Consistent marginals for the chain of ℤ₂ matter and link spins

Each cell n ∈ ℤ has two spins ½, with Pauli matrices (Xₙ, Yₙ, Zₙ) and (X′ₙ, Y′ₙ, Z′ₙ), and

H = Σₙ [−XₙZ′ₙXₙ₊₁ − Zₙ − 0.5 X′ₙ − Z′ₙ].

Bound the ground-state energy per cell, e, by requiring a cluster's density matrix to look translation invariant.

Gaps and percentages come from the printed, rounded numbers, unless stated otherwise.

On the consecutive sites 1, 1′, 2, 2′ (written 1…2′), sharing each term equally among its copies gives

K = −X₁Z′₁X₂ − (1/2) (Z₁ + Z₂ + Z′₁ + Z′₂) − (1/4) (X′₁ + X′₂),

whose translates add up to H. The lowest of the 16 levels of K is −2.5116. The lowest is a root of 4λ⁴ − 33λ² + 49. So e ≥ −2.5116 (bounds are verified and rounded outwards). Averaged over translations, the true state has the same reduced density matrix (marginal) on sites 1, 1′ and on 2, 2′, and minimizing ⟨K⟩ under that condition raises the bound to −2.4936. To see what matters, each row below requires one more operator to have the same mean on all its copies in the cluster. Each was picked for its gain and simplicity, from up to 13 tried at that step.

operator | copies' means in the previous optimal density matrix | e ≥ | part of the full gain so far
X′ₙ | 0.30, 0.45 | −2.5073 | 24%
ZₙX′ₙ | 0.40, 0.26 | −2.4936 | 100%

The multipliers of these conditions add terms that cancel between translates. Rounded, they give the certificate

K′ = −X₁Z′₁X₂ − 0.5 Z₁ − 0.5 Z₂ − 0.5 X′₁ − 0.5 Z′₁ − 0.5 Z′₂ + 0.2 Z₁X′₁ − 0.2 Z₂X′₂.

The lowest of the 16 levels of K′ is −2.4942. So e ≥ −2.4942. The last row's −2.4936 uses the multipliers before rounding, in a separate certificate.

On sites 1…3, equal shares give −2.4468, and equal marginals on 1, 1′, 2 and on 2, 2′, 3 give −2.4193.

operator | copies' means in the previous optimal density matrix | e ≥ | part of the full gain so far | lost if only this row is dropped (from unrounded values)
Zₙ | 0.77, 0.64, 0.77 | −2.4203 | 96% | 91%
XₙY′ₙYₙ₊₁ | 0.089, 0.114 | −2.42011 | 97% | 3%
YₙY′ₙXₙ₊₁ | 0.123, 0.080 | −2.4193 | 100% | 3%

Rounded, the multipliers of these conditions give

K″ = −0.5 X₁Z′₁X₂ − 0.5 X₂Z′₂X₃ − 0.15 Z₁ − 0.7 Z₂ − 0.15 Z₃ − 0.25 X′₁ − 0.25 X′₂ − 0.5 Z′₁ − 0.5 Z′₂ − 0.05 X₁Y′₁Y₂ + 0.05 X₂Y′₂Y₃ + 0.05 Y₁Y′₁X₂ − 0.05 Y₂Y′₂X₃.

The lowest of the 32 levels of K″ is −2.4195. So e ≥ −2.4195. The last row's −2.4193 uses the multipliers before rounding, in a separate certificate.

Matrix-product states of bond dimension χ give e ≤ −2.362 (χ = 2) and −2.364 (χ = 4 to 32). The best product state found has −2.3204, so the correlation energy is about 0.0436. The table's three lower bounds impose no condition, equal means for the terms of H, and equal marginals. The gap from the third to −2.364 is given relative to the correlation energy.

best cluster tried of each length | states | no condition | terms of H | marginals | gap | time
1, 1′, 2 | 8 | −2.5 | −2.5 | −2.5 | 312% | 0.4 s
1…2′ | 16 | −2.5116 | −2.5 | −2.4936 | 297% | 0.02 s
1…3 | 32 | −2.4468 | −2.4203 | −2.4193 | 127% | 0.03 s
1…3′ | 64 | −2.454 | −2.4203 | −2.418 | 124% | 0.07 s
1…4 | 128 | −2.425 | −2.395 | −2.394 | 69% | 0.4 s
1…4′ | 256 | −2.430 | −2.395 | −2.393 | 67% | 5 s

Hence −2.393 ≤ e ≤ −2.364. The lower bound comes from the marginals on sites 1…4′, by a separate certificate that is not printed. On sites 1…4′, operators outside H close 6% of the gap left at −2.395.

uncertified mean | optimum on 4 spins | on 8 | trial state
XₙZ′ₙXₙ₊₁ | 0.662 | 0.593 | 0.536
Zₙ | 0.728 | 0.695 | 0.725
X′ₙ | 0.312 | 0.339 | 0.363
Z′ₙ | 0.947 | 0.935 | 0.923
ZₙX′ₙ | 0.274 | 0.290 | 0.318

The optimum has entropy under 0.01 bits on sites 1…2′ but 0.57 on 1, 1′, a drop that no translation-invariant state can have. On 1…4′ the drop is 0.63 bits.

With coefficient g on O = Zₙ + Z′ₙ, equal marginals within sites 1…4 and freshly optimized trial states with χ ≤ 16 give:

g | e ≥ | e ≤ | product state | gap | ⟨O⟩ at the optimum | in the trial state
−0.25 | −1.3676 | −1.3663 | −1.3631 | 41% | 1.088 | 1.076
−0.5 | −1.6628 | −1.6548 | −1.6472 | 105% | 1.275 | 1.232
−1 | −2.394 | −2.364 | −2.3204 | 69% | 1.629 | 1.648
−1.5 | −3.262 | −3.246 | −3.127 | 13% | 1.818 | 1.840
−2 | −4.1939 | −4.1859 | −4.0616 | 6.4% | 1.899 | 1.908